Bose–Hubbard model on the pyrochlore lattice at fixed chemical potential: moment bootstrap

Each site of the infinite pyrochlore lattice (corner-sharing tetrahedra) holds any number of bosons, n = b†b. A site has 6 neighbours.
H = −Σ_⟨ij⟩ (b_i†b_j + h.c.) + 5 Σ n_i(n_i − 1) − 4 Σ n_i.
Bound e, the lowest energy per site over all particle numbers.

Bounds and proved ranges are rounded outwards (lower ends down, upper ends up). Gaps come from the rounded bounds.

For a first lower bound, dropping (b_i − b_j)†(b_i − b_j) ≥ 0 from every bond leaves 5n(n − 1) − 10n on each site. For n = 0, 1, 2, … this convex function starts 0, −10, −10, 0, so e ≥ −10.

Trial states give the upper bounds −7.115 from a mean-field product with ⟨n⟩ = 1.29 and |⟨b⟩| = 1.04; −7.175 from a product of clusters of 4 sites.

The bootstrap works with the moments of a large periodic lattice's ground state, which stays a ground state when averaged over the space group, complex conjugation and the global phase. Let 1 be a neighbour of site 0, and average over the choices. Then
e = −4⟨n⟩ + 5⟨b†²b²⟩ − 6⟨b₀†b₁⟩.
Minimizing this under constraints that the ground state obeys gives a lower bound. For any operators O, the matrix ⟨O†O′⟩ is positive (positivity), and ⟨[H, O]⟩ = 0 (stationarity). As no O can lower the energy, the matrix G(O, O′) = ½⟨O†[H, O′] + O′†[H, O]⟩ is positive too (stability). For example,
G(b, b) = 4⟨n⟩ − 10⟨b†²b²⟩ + 6⟨b₀†b₁⟩
G(b†, b†) = −4 + 16⟨n⟩ + 10⟨b†²b²⟩ − 6⟨b₀†b₁⟩
G(n, n) = 6⟨b₀†b₁⟩
G(b², b²) = −2⟨b†²b²⟩ − 20⟨b†³b³⟩ + 12⟨b₀†²b₀b₁⟩
G(b†b², b†b²) = −6⟨b†²b²⟩ − 26⟨b†³b³⟩ − 10⟨b†⁴b⁴⟩ + 12⟨b₀†²b₀b₁⟩ + 6⟨b₀†³b₀²b₁⟩
G(b†², b†²) = 4 + 128⟨n⟩ + 122⟨b†²b²⟩ + 20⟨b†³b³⟩ − 24⟨b₀†b₁⟩ − 12⟨b₀†²b₀b₁⟩
G(b, b†b²) = −6⟨b†²b²⟩ − 10⟨b†³b³⟩ + 6⟨b₀†²b₀b₁⟩

The first rung is positivity for the operators 1, b₀², b₀³, and b, b† and n on site 0 and its 6 neighbours. Later rungs add stationarity and stability, which grow with the moments in use, and these groups of operators with their adjoints (not counting any that the first rung has):
hops (12 operators): b_i†b_j, n_j on bonds at site 0
far (36 operators): b within two steps
cubics (62 operators): b_i, n_i b_i, n_i b_j, b_i†b_j² on the hops' bonds
pairs (25 operators): b_i², b_i b_j there
quartics (37 operators): b_i†²b_i², b_i†²b_i b_j, n_i n_j there
integers: ⟨O†(n₀ − m)(n₀ − m − 1)O′⟩ is positive, for m = 0…3 and O of degree 2 or less
Each dual certificate is checked in interval arithmetic. Its residual is controlled by a priori bounds ⟨b†ᵏbᵏ⟩ ≤ 2.0, 2.0, 1.7, 1.9, … for k = 1, 2, …, which follow from G(bᵏ, bᵏ) ≥ 0.

Each row keeps the earlier constraints. Where there was a choice, the first column shows the gap that each candidate would leave, and the best was taken. Gaps to −7.175 are relative to the size of the best trial state's hopping energy, which is 6.53.
gap if added | added | moments | largest matrix | e ≥ | gap | seconds (other candidates excluded)
– | first rung | 9 | 8 | −11.251 | 62% | 0.02
– | stationarity and stability | 16 | 8 | −11.251 | 62% | 0.02
hops 12%, far 62%, cubics 13%, pairs 62%, quartics 43%, integers 43% | hops | 68 | 20 | −7.943 | 12% | 0.05
far 12%, cubics 7.5%, pairs 8.2%, quartics 6.1%, integers 12% | quartics | 179 | 57 | −7.571 | 6.1% | 0.2
far 6.1%, cubics 5.5%, pairs 6.0%, integers 6.0% | cubics | 452 | 57 | −7.535 | 5.5% | 1
far 4.1%, pairs 5.5%, integers 5.5% | far | 706 | 57 | −7.440 | 4.1% | 4
pairs 4.0%, integers 4.0% | integers | 706 | 57 | −7.438 | 4.0% | 3
– | pairs | 706 | 57 | −7.436 | 4.0% | 4
The last rung has 68 stationarity equations. Its gap is 8.5% without stability, 7.5%* without quartics, 5.9% without hops, 5.9% without cubics, 5.4% without far and still 4.0% without any one of integers, stationarity or pairs. An asterisk means that the solver stalled short of the optimum, and the entry is the best that was certified with those constraints or some of them.

Some optimal moments of the first and last rungs follow. They are uncertified, and quantities at an optimum use their unrounded values. Extremizing a moment on the last rung, with the energy held below the best trial state's, proves a range for it. A dash marks a first-rung moment that isn't in e.
moment | first rung | last rung | proved range
⟨n⟩ | 1.50 | 1.31 | 1.22 to 1.39
⟨b†²b²⟩ | 0.75 | 0.89 | 0.72 to 1.05
⟨b₀†b₁⟩ | 1.50 | 1.11 | 0.97 to 1.18
⟨n₀n₁⟩ | – | 1.65 | 1.42 to 1.86
⟨b†³b³⟩ | – | 0.28 | 0.18 to 0.36
At the last optimum, G(b, b†b²)² ≤ G(b, b) G(b†b², b†b²) reads 1.68² ≤ 2.98 × 2.80. The density is strictly between 1 and 2, which excludes a Mott insulator of integer filling. In all, −7.436 ≤ e ≤ −7.175. Fitted to the last rung's moments, the operator A ≈ b₀ + 0.83n₀b₀ − 0.28 Σ_j b_j + 0.032n₀ Σ_j b_j − 0.063 Σ_j n_j b_j has ⟨A†A⟩ = 0.000028 before rounding, against 1.3 for its first term alone, so its square is a nearly tight constraint.

With stationarity, stability, hops, quartics and cubics added, at other chemical potentials:
coefficient of Σ n | e ≥ | trial state's e | ⟨n⟩
1 | −2.29 | −2.02 | 0.60 to 0.90
−3/2 | −4.59 | −4.26 | 0.88 to 1.17
−13/2 | −11.15 | −10.74 | 1.41 to 1.69
−9 | −15.42 | −14.97 | 1.68 to 1.95